Envelope bounds from Coulomb and oscillator tangents

A particle in four dimensions has H = −∇² + V with V = −1/(2√r) (ħ²/2m = 1). E(n, ℓ) is the level with n radial nodes and angular momentum ℓ. Enclose E(0, 8), E(1, 5) and E(2, 1).

Bounds are rounded outwards (lower ones down, upper ones up). Percentage gaps come from the rounded numbers as printed.

Here V′ = 1/(4r^(3/2)), and
  (r²V′)′ = 1/(8√r) ≥ 0
  (V′/r)′ = −5/(8r^(7/2)) ≤ 0
So V is convex in −1/r and concave in r². It lies above each tangent A − Z/r, with levels A − Z²/(2n + 2ℓ + 3)², and below each tangent B + ω²r², with levels B + ω(4n + 2ℓ + 4).

E(0, 8). The best Coulomb contact solves r³V′ = 361/2, near r = 80.5. At r = 81, Z = r²V′ = 9/4 and A = V + rV′ = −1/36, so E ≥ −1/36 − (9/76)² = −2173/51984 > −0.04181. For the oscillator r³V′ = 200 near 86.2. At r = 81, ω² = V′/(2r) = 1/472392 and B = V − rV′/2 = −5/72, so E ≤ −5/72 + 20√(1/472392) = 5√2/243 − 5/72 < −0.04034.

E(1, 5). The best Coulomb contact solves r³V′ = 225/2, near r = 58.7. At r = 225/4, Z = r²V′ = 15/8 and A = V + rV′ = −1/30, so E ≥ −1/30 − (1/8)² = −47/960 > −0.04896. For the oscillator r³V′ = 162 near 74.9. At r = 81, ω² = V′/(2r) = 1/472392 and B = V − rV′/2 = −5/72, so E ≤ −5/72 + 18√(1/472392) = √2/54 − 5/72 < −0.04325.

E(2, 1). The best Coulomb contact solves r³V′ = 81/2, near r = 29.7. At r = 121/4, Z = r²V′ = 11/8 and A = V + rV′ = −1/22, so E ≥ −1/22 − (11/72)² = −3923/57024 > −0.06880. For the oscillator r³V′ = 98 near 53.6. At r = 49, ω² = V′/(2r) = 1/134456 and B = V − rV′/2 = −5/56, so E ≤ −5/56 + 14√(1/134456) = √14/98 − 5/56 < −0.05110.

The bounds, and their gap as a share of the state's kinetic energy, are
level | lower | upper | numerical (uncertified) | kinetic energy (uncertified) | gap
E(0, 8) | −0.04181 | −0.04034 | −0.041472 | 0.0138 | 11%
E(1, 5) | −0.04896 | −0.04325 | −0.047459 | 0.0158 | 36%
E(2, 1) | −0.06880 | −0.05110 | −0.062915 | 0.0210 | 84%